The lowest π level of NLi⁹⁺ at R = 1.4, by local energies

In atomic units and in the 3D continuum, one electron has h = −∇²/2 − 7/r₁ − 3/r₂, with the two centres fixed 1.4 apart. Bound its lowest energy E with angular momentum 1 about the axis.

Final and intermediate bounds are rounded outwards (lower ones down, upper ones up), with their coefficients and those of P rounded in the safe direction. Gaps come from the printed bounds.

1. The united atom. Giving the centres 7/10 and 3/10 of the kinetic energy makes h an average of two atoms of charge 10, whose lowest level here has n = 2: E ≥ −10²/8 = −12.5.

2. Separation. Put ξ = (r₁ + r₂)/1.4, η = (r₂ − r₁)/1.4, x = (1 − η)/2 and ψ = ρe^(iφ)·(ξ + c)^σ·e^(βη − pξ)P(x), with σ = 14/(2p) − 2. Then hψ/ψ + 2p²/1.4² = (GP/P − f)/(2r₁r₂), where y = 1/(ξ + c),
f = σ[2pc + σ + 3 − 2(p(c² − 1) + c(σ + 1))y + (σ − 1)(c² − 1)y²] and GP = x(1 − x)(4(p² − β²)P + 4βP′ − P″) + (1 − 2x)((4β − 5.6)P − 2P′).
By Barta's inequality, P > 0 and GP ≥ P·max f prove that h, at angular momentum 1, is at least −2p²/R², with R the distance between the centres. P comes from the power series, and a polynomial is nonnegative on [0, 1] if its coefficients' running sums are. Here ρ and φ are cylindrical coordinates.
At p = 3.1, σ = 14/6.2 − 2 ≈ 0.25806, and c = 0.8 gives f ≤ 2.13 + 0.06y + 0.07y² ≤ 2.19 for 0 < y ≤ 1/1.8.
With β = 1.5, P = 1 − 0.9x + 3.5x² has GP − 2.19P = 0.01 + 0.251x + 20.919x² + 84.736x³ − 103.04x⁴, with running sums 0.01, 0.261, 21.18, 105.916, 2.876.
So E ≥ −2·3.1²/1.4² = −961/98 ≥ −9.8062.
At p = 2.89, σ = 14/5.78 − 2 ≈ 0.42215, and c = 0.79 gives f ≤ 3.373 − 0.031y + 0.092y² ≤ 3.385 for 0 < y ≤ 1/1.79.
With β = 1.8, P = 1 − 0.9x + 1.4x² + 0.2x³ + 1.5x⁴ has GP − 3.385P = 0.015 + 0.3749x − 0.23096x² − 0.04568x³ + 53.02442x⁴ − 21.41708x⁵ − 30.6726x⁶, with running sums 0.015, 0.3899, 0.15894, 0.11326, 53.13768, 31.7206, 1.048.
So E ≥ −2·2.89²/1.4² ≥ −8.5226.
At p = 2.85, σ = 14/5.7 − 2 ≈ 0.45614, and c = 0.786 gives f ≤ 3.6201 − 0.0503y + 0.0949y² ≤ 3.6217 for 0 < y ≤ 1/1.786.
With β = 1.9, P = 1 − 0.82x + 0.98x² − 0.02x³ + 0.64x⁴ + 0.63x⁵ has GP − 3.6217P = 0.0183 − 0.012206x + 0.007734x² + 0.090434x³ − 0.075888x⁴ + 38.015329x⁵ − 26.6405x⁶ − 11.3715x⁷, with running sums 0.0183, 0.006094, 0.013828, 0.104262, 0.028374, 38.043703, 11.403203, 0.031703.
So E ≥ −2·2.85²/1.4² = −3249/392 ≥ −8.2883.
At p = 2.839, σ = 14/5.678 − 2 ≈ 0.46566, and c = 0.784 gives f ≤ 3.6868 − 0.0512y + 0.0959y² ≤ 3.6883 for 0 < y ≤ 1/1.784.
With β = 1.9, P = 1 − 0.845x + 0.904x² − 0.149x³ + 0.397x⁴ + 0.259x⁵ + 0.377x⁶ has GP − 3.6883P = 0.0017 + 0.0002975x + 0.00415982x² + 0.007204016x³ − 0.005322352x⁴ − 0.007442236x⁵ + 23.578354508x⁶ − 16.598837288x⁷ − 6.710480868x⁸, with running sums 0.0017, 0.0019975, 0.00615732, 0.013361336, 0.008038984, 0.000596748, 23.578951256, 6.980113968, 0.2696331.
So E ≥ −2·2.839²/1.4² ≥ −8.2245.

3. A trial state. Take ρe^(iφ)·e^(−2.64ξ)Y with Y = 1 + 1.8η + 2η² + 2η³ + 1.3η⁴. The volume element is (ξ² − η²)dξ dη. So for charges Z₁ and Z₂ and a decay rate w in ξ, ⟨h⟩ = 2⟨w²(ξ² − 1) + (1 − η²)Y′²/Y² − R(Z₁ + Z₂)ξ − R(Z₁ − Z₂)η⟩/(R²⟨ξ² − η²⟩), with separate averages over ξ and η. The prefactor is harmonic, so it only changes the weights. The weight (ξ² − 1)e^(−5.28ξ) on ξ > 1 gives ⟨ξ⟩ = 9733/6908 and ⟨ξ²⟩ ≈ 2.067383. Also
Y² = 1 + 3.6η + 7.24η² + 11.2η³ + 13.8η⁴ + 12.68η⁵ + 9.2η⁶ + 5.2η⁷ + 1.69η⁸ and (1 − η²)Y′² = 3.24 + 14.4η + 34.36η² + 52.32η³ + 40η⁴ − 4.32η⁵ − 50.56η⁶ − 62.4η⁷ − 27.04η⁸.
The weight (1 − η²)Y² has mean about 2.7467763 on |η| < 1, and gives ⟨η⟩ ≈ 0.5925456, ⟨η²⟩ ≈ 0.4349236 and ⟨(1 − η²)Y′²/Y²⟩ ≈ 2.503191. So
⟨h⟩ ≈ 2(2.64²·1.067383 + 2.503191 − 14·1.408946 − 5.6·0.5925456)/(1.4²(2.067383 − 0.4349236)), and ⟨h⟩ ≤ −8.1891.

Result: −8.2245 ≤ E ≤ −8.1891. Relative to the trial state's total binding, 8.1891, the gaps are 52.6% (united atom), 19.7% (P of degree 2), 4.1% (P of degree 4), 1.2% (P of degree 5) and 0.43% (P of degree 6). Numerical separation gives −8.1918 (uncertified), 0.0327 above the lower bound and 0.0027 below the upper. At p = 2.839, the best functions of ξ and η would have max f ≈ 3.68377 and min GP/P ≈ 3.73574 (uncertified), where the proof has 3.6883 for both.
With the centres' own energy 21/1.4, the total lies between 6.7755 and 6.8109, at least 12.9005 above the separated limit −49/8.

Second case. One electron has h = −∇²/2 − 7/r₁ − 3/r₂, with the two centres fixed 2.1 apart.

1. The united atom. As in the last case.

2. Separation. Put ξ = (r₁ + r₂)/2.1, η = (r₂ − r₁)/2.1, x = (1 − η)/2 and ψ = ρe^(iφ)·(ξ + c)^σ·e^(βη − pξ)P(x), with σ = 21/(2p) − 2. Then hψ/ψ + 2p²/2.1² = (GP/P − f)/(2r₁r₂), where y = 1/(ξ + c),
f = σ[2pc + σ + 3 − 2(p(c² − 1) + c(σ + 1))y + (σ − 1)(c² − 1)y²] and GP = x(1 − x)(4(p² − β²)P + 4βP′ − P″) + (1 − 2x)((4β − 8.4)P − 2P′).
At p = 4.4, σ = 21/8.8 − 2 ≈ 0.38636, and c = 0.86 gives f ≤ 4.24 − 0.03y + 0.07y² ≤ 4.25 for 0 < y ≤ 1/1.86.
With β = 2.7, P = 1 − 0.93x + 5.24x² + 6.43x³ + 23.5x⁴ has GP − 4.25P = 0.01 − 0.0035x + 0.0576x² + 1.7281x³ + 1447.9822x⁴ − 303.8604x⁵ − 1134.58x⁶, with running sums 0.01, 0.0065, 0.0641, 1.7922, 1449.7744, 1145.914, 11.334.
So E ≥ −2·4.4²/2.1² = −3872/441 ≥ −8.7801.
At p = 4.1, σ = 21/8.2 − 2 ≈ 0.56098, and c = 0.83 gives f ≤ 5.816 − 0.022y + 0.077y² ≤ 5.827 for 0 < y ≤ 1/1.83.
With β = 3.1, P = 1 − 0.92x + 1.23x² + 0.33x³ + 1.96x⁴ + 3.59x⁵ + 6.99x⁶ has GP − 5.827P = 0.013 + 0.01284x + 0.06879x² − 0.01091x³ − 0.02092x⁴ + 0.08907x⁵ + 680.38927x⁶ − 478.056x⁷ − 201.312x⁸, with running sums 0.013, 0.02584, 0.09463, 0.08372, 0.0628, 0.15187, 680.54114, 202.48514, 1.17314.
So E ≥ −2·4.1²/2.1² = −3362/441 ≥ −7.6236.

3. A trial state. Take ρe^(iφ)·e^(−3.8ξ)Y with Y = 1 + 2.3η + 4η² + 10η³ + 9η⁴. The weight (ξ² − 1)e^(−7.6ξ) on ξ > 1 gives ⟨ξ⟩ = 2089/1634 and ⟨ξ²⟩ = 25968/15523. Also
Y² = 1 + 4.6η + 13.29η² + 38.4η³ + 80η⁴ + 121.4η⁵ + 172η⁶ + 180η⁷ + 81η⁸ and (1 − η²)Y′² = 5.29 + 36.8η + 196.71η² + 608.8η³ + 1274η⁴ + 1514.4η⁵ − 180η⁶ − 2160η⁷ − 1296η⁸.
The weight (1 − η²)Y² has mean about 14.1067763 on |η| < 1, and gives ⟨η⟩ ≈ 0.7300003, ⟨η²⟩ ≈ 0.5699430 and ⟨(1 − η²)Y′²/Y²⟩ ≈ 5.008838. So
⟨h⟩ ≈ 2(3.8²·0.672873 + 5.008838 − 21·1.278458 − 8.4·0.7300003)/(2.1²(1.672873 − 0.5699430)), and ⟨h⟩ ≤ −7.5060.

Result: −7.6236 ≤ E ≤ −7.506. Relative to the trial state's total binding, 7.506, the gaps are 66.5% (united atom), 17.0% (P of degree 4) and 1.6% (P of degree 6). Numerical separation gives −7.5275 (uncertified). At p = 4.1, the best functions of ξ and η would have max f ≈ 5.8225 and min GP/P ≈ 6.0530 (uncertified), where the proof has 5.827 for both.
With the centres' own energy 21/2.1, the total lies between 2.3764 and 2.494, at least 8.5014 above the separated limit −49/8.